Consistent marginals for the XZ chain with off-diagonal exchange in a field

Each site n ∈ ℤ has a spin ½, with Pauli matrices Xₙ, Yₙ, Zₙ, and

H = Σₙ [−XₙXₙ₊₁ + XₙZₙ₊₁ + ZₙXₙ₊₁ − 2 ZₙZₙ₊₁ − Zₙ].

Bound the ground-state energy per site, e, by requiring a cluster's density matrix to look translation invariant.

Gaps and percentages come from the printed, rounded numbers, unless stated otherwise.

On sites 1, 2, 3, sharing each term equally among its copies gives

K = −(1/2) (X₁X₂ + X₂X₃) + (1/2) (X₁Z₂ + X₂Z₃ + Z₁X₂ + Z₂X₃) − Z₁Z₂ − Z₂Z₃ − (1/3) (Z₁ + Z₂ + Z₃),

whose translates add up to H. The lowest of the 8 levels of K is −3.51823. So e ≥ −3.5183 (bounds are verified and rounded outwards). Averaged over translations, the true state has the same reduced density matrix (marginal) on sites 1, 2 and on 2, 3, and minimizing ⟨K⟩ under that condition raises the bound to −3.5075. To see what matters, each row below requires one more operator to have the same mean on all its copies in the cluster. Each was picked for its gain and simplicity, from up to 13 tried at that step.

operator | copies' means in the previous optimal density matrix | e ≥ | part of the full gain so far
Zₙ | 0.905, 0.883, 0.905 | −3.5157 | 24%
Xₙ | −0.432, −0.420, −0.432 | −3.5075 | 100%

The multipliers of these conditions add terms that cancel between translates. Rounded, they give the certificate

K′ = −0.5 X₁X₂ − 0.5 X₂X₃ + 0.5 X₁Z₂ + 0.5 X₂Z₃ + 0.5 Z₁X₂ + 0.5 Z₂X₃ − Z₁Z₂ − Z₂Z₃ + Z₁ − 3 Z₂ + Z₃ − 0.6 X₁ + 1.2 X₂ − 0.6 X₃.

The lowest of the 8 levels of K′ is −3.50751. So e ≥ −3.50751. The last row's −3.5075 uses the multipliers before rounding, in a separate certificate.

On sites 1…4, equal shares give −3.51463, and equal marginals on 1, 2, 3 and on 2, 3, 4 give −3.50653.

operator | copies' means in the previous optimal density matrix | e ≥ | part of the full gain so far | lost if only this row is dropped (from unrounded values)
ZₙZₙ₊₁ | 0.835, 0.803, 0.835 | −3.51128 | 41% | under 0.1%
YₙYₙ₊₁ | −0.078, −0.087, −0.078 | −3.51121 | 42% | 0.2%
Xₙ | −0.436, −0.427, −0.427, −0.436 | −3.50758 | 87% | 57%
Zₙ | 0.898, 0.895, 0.895, 0.898 | −3.50653 | 100% | 13%

Rounded, the multipliers of these conditions give

K″ = −0.35 X₁X₂ − 0.3 X₂X₃ − 0.35 X₃X₄ + 0.35 X₁Z₂ + 0.3 X₂Z₃ + 0.35 X₃Z₄ + 0.35 Z₁X₂ + 0.3 Z₂X₃ + 0.35 Z₃X₄ − 0.75 Z₁Z₂ − 0.5 Z₂Z₃ − 0.75 Z₃Z₄ + 0.8 Z₁ − 1.3 Z₂ − 1.3 Z₃ + 0.8 Z₄ − 0.1 Y₁Y₂ + 0.2 Y₂Y₃ − 0.1 Y₃Y₄ − 0.45 X₁ + 0.45 X₂ + 0.45 X₃ − 0.45 X₄.

The lowest of the 16 levels of K″ is −3.50686. So e ≥ −3.50686. The last row's −3.50653 uses the multipliers before rounding, in a separate certificate.

Matrix-product states of bond dimension χ give e ≤ −3.506412 (χ = 2) and −3.506416 (χ = 4 to 32). The best product state found has −3.494638, so the correlation energy is about 0.011778. The table's three lower bounds impose no condition, equal means for the terms of H, and equal marginals. The gap from the third to −3.506416 is given relative to the correlation energy.

cluster | states | no condition | terms of H | marginals | gap | time
1, 2 | 4 | −3.585 | −3.585 | −3.585 | 667% | 0.3 s
1, 2, 3 | 8 | −3.5183 | −3.5108 | −3.5075 | 9.2% | 0.01 s
1…4 | 16 | −3.51463 | −3.50653 | −3.50653 | 0.97% | 0.01 s
1…5 | 32 | −3.5129 | −3.506429 | −3.506423 | 0.059% | 0.02 s
1…6 | 64 | −3.5118 | −3.506421 | −3.506418 | 0.017% | 0.1 s

Hence −3.506418 ≤ e ≤ −3.506416. The lower bound comes from the marginals on sites 1…6, by a separate certificate that is not printed.

uncertified mean | optimum on 3 spins | on 6 | trial state
XₙXₙ₊₁ | 0.241 | 0.236 | 0.236
XₙZₙ₊₁ | −0.364 | −0.367 | −0.367
ZₙXₙ₊₁ | −0.364 | −0.367 | −0.367
ZₙZₙ₊₁ | 0.820 | 0.819 | 0.819
Zₙ | 0.898 | 0.898 | 0.898
Xₙ | −0.431 | −0.433 | −0.433

The optimum has entropy under 0.01 bits on sites 1, 2, 3 but 0.02 on 1, 2, a drop that no translation-invariant state can have. On 1…6 the drop is 0.018 bits.

With coefficient g on O = Zₙ, equal marginals within sites 1…6 and freshly optimized trial states with χ ≤ 16 give:

g | e ≥ | e ≤ | product state | gap | ⟨O⟩ at the optimum | in the trial state
−0.25 | −2.845566 | −2.845564 | −2.832540 | 0.015% | 0.862 | 0.862
−0.5 | −3.062834 | −3.062832 | −3.050413 | 0.016% | 0.876 | 0.876
−1 | −3.506418 | −3.506416 | −3.494638 | 0.017% | 0.898 | 0.898
−1.5 | −3.959595 | −3.959593 | −3.948048 | 0.017% | 0.914 | 0.914
−2 | −4.420199 | −4.420197 | −4.408698 | 0.017% | 0.928 | 0.928